Intermediate Hamiltonians for a charge with two screening lengths

In the continuum in three dimensions, H = −½∇² + V(r) in atomic units, with V(r) = −(30e^(−r) + 10e^(−10r))/r. Bound the lowest level E with ℓ = 0 and with ℓ = 1, by splitting off a solvable Coulomb Hamiltonian H₀ and projecting the rest on N functions. Errors, in brackets, are relative to the binding energy.

Bounds are rounded outwards (lower ones down, upper ones up), and the Sturmians' κ and Z in the safe direction. Errors come from the printed numbers.

Write H = H₀ + W with W > 0. By Cauchy–Schwarz, W ≥ Σ|i⟩(B⁻¹)ᵢⱼ⟨j| for any N functions, where Bᵢⱼ = ⟨i|1/W|j⟩. Bazley takes H₀'s lowest eigenstates, so the levels are bounded below by those of an N×N matrix, but capped at the first level of H₀ that is left out. Ritz's upper bound uses ⟨i|W|j⟩ in place of B⁻¹. Integrals and eigenvalues are enclosed in interval arithmetic, and errors are measured from the middle of a validated node count's interval. The tables give that matrix's lowest eigenvalue, the cap, and the resulting bounds.

For ℓ = 0, −686.683625 < E < −686.683624, and the next level is between −119.236 and −119.235. The base potential −40/r leaves W = 10(4 − 3e^(−r) − e^(−10r))/r. H₀'s levels begin −800, −200 and −800/9, and its first two reduced radial functions are r e^(−40r) and (1 − 20r)r e^(−20r). In the first, ⟨1/W⟩ ≈ 0.00886894, whose inverse 112.753 replaces ⟨W⟩ = 248000/2187 ≈ 113.397. For N = 2, with normalized functions, B ≈ [[0.008868943, −0.0004524908], [−0.0004524908, 0.01254503]] and B⁻¹ ≈ [[112.961, 4.07442], [4.07442, 79.8598]].
N | matrix's lowest | cap | lower | Ritz | lower, next level
1 | −687.247 | −200 | −687.25 (0.082%) | −686.602 (0.012%) | −200 (68%)
2 | −687.068 | −800/9 | −687.07 (0.056%) | −686.643 (0.0059%) | −120.12 (0.74%)
3 | −687.031 | −50 | −687.04 (0.052%) | −686.650 (0.0049%) | −119.83 (0.50%)
4 | −687.016 | −32 | −687.02 (0.049%) | −686.653 (0.0045%) | −119.74 (0.42%)
6 | −687.005 | −800/49 | −687.01 (0.048%) | −686.655 (0.0042%) | −119.69 (0.38%)

Bound Coulomb states are not complete, but the Sturmians Sₙ, which are r e^(−κr) times Laguerre polynomials orthonormal in the weight 1/r, are. With a base −Z/r, they make H₀ + ½κ² diagonal, with entries κ(n + 1) − Z for n = 0, 1, …. Projecting W on Sₙ/r then proves E ≥ −½κ² if that diagonal plus B⁻¹ is positive, and no omitted entry is negative. Any Z ≥ 40 keeps W positive, and Z is taken about as large as the omitted entries allow. The Ritz column uses its own κ, at which −½κ² is its result. For N = 1, κ = 37.0607 and Z = 74 give the entries −36.9393 and 0.1214, and B⁻¹ ≈ 36.9393055 lifts the first to 5.5×10⁻⁶. For N = 2, κ = 37.058989 and Z = 111 give the entries −73.941011, −36.882022 and 0.176967. Then B ≈ [[0.01351649344644, 0.0003302842191307], [0.0003302842191307, 0.01312955990160]], and the sum [[0.0881800429, −1.86226147], [−1.86226147, 39.3288398]] has determinant 1.0×10⁻⁶.
N | κ | Z | lower | Sturmian Ritz | time
1 | 37.0607 | 74 | −686.748 (0.0094%) | −683.1 (0.52%) | 30 ms
2 | 37.058989 | 111 | −686.68434 (0.00010%) | −686.625 (0.0085%) | 90 ms
From below, one Sturmian beats the best result with six bound states.

For ℓ = 1, −113.928542 < E < −113.928541, and the next level is between −31.537 and −31.536. With the base −40/r, H₀'s levels begin −200, −800/9 and −50, and its first two reduced radial functions are r²e^(−20r) and (1 − 20r/3)r²e^(−40r/3). In the first, ⟨1/W⟩ ≈ 0.01172334, whose inverse 85.2999 replaces ⟨W⟩ ≈ 87.2548. For N = 2, with normalized functions, B ≈ [[0.011723339, −0.0014341645], [−0.0014341645, 0.017591562]] and B⁻¹ ≈ [[86.15923, 7.024192], [7.024192, 57.41809]].
N | matrix's lowest | cap | lower | Ritz | lower, next level
1 | −114.7001 | −800/9 | −114.71 (0.69%) | −112.7 (1.1%) | −88.9 (182%)
2 | −114.435 | −50 | −114.44 (0.45%) | −113.62 (0.27%) | −50.0 (59%)
3 | −114.351 | −32 | −114.36 (0.38%) | −113.72 (0.18%) | −32.00 (1.5%)
4 | −114.315 | −200/9 | −114.32 (0.34%) | −113.76 (0.15%) | −31.76 (0.71%)
6 | −114.284 | −12.5 | −114.29 (0.32%) | −113.79 (0.12%) | −31.75 (0.68%)

With Sturmians, the entries are κ(n + 2) − Z. For N = 1, κ = 15.152 and Z = 45.4 give the entries −15.096 and 0.056, and B⁻¹ ≈ 15.0974 lifts the first to 0.0014. For N = 2, κ = 15.0988 and Z = 60 give the entries −29.8024, −14.7036 and 0.3952. Then B ≈ [[0.033216504, 0.0035060895], [0.0035060895, 0.031605915]], and the sum [[0.659801, −3.37922], [−3.37922, 17.3109]] has determinant 0.0026.
N | κ | Z | lower | Sturmian Ritz | time
1 | 15.152 | 45.4 | −114.80 (0.76%) | −107.4 (5.7%) | 40 ms
2 | 15.0988 | 60 | −113.987 (0.051%) | −113.25 (0.60%) | 90 ms
3 | 15.09528 | 75 | −113.9338 (0.0046%) | −113.844 (0.074%) | 0.2 s
4 | 15.094974 | 90 | −113.92913 (0.00052%) | −113.917 (0.010%) | 0.3 s
From below, two Sturmians beat the best result with six bound states.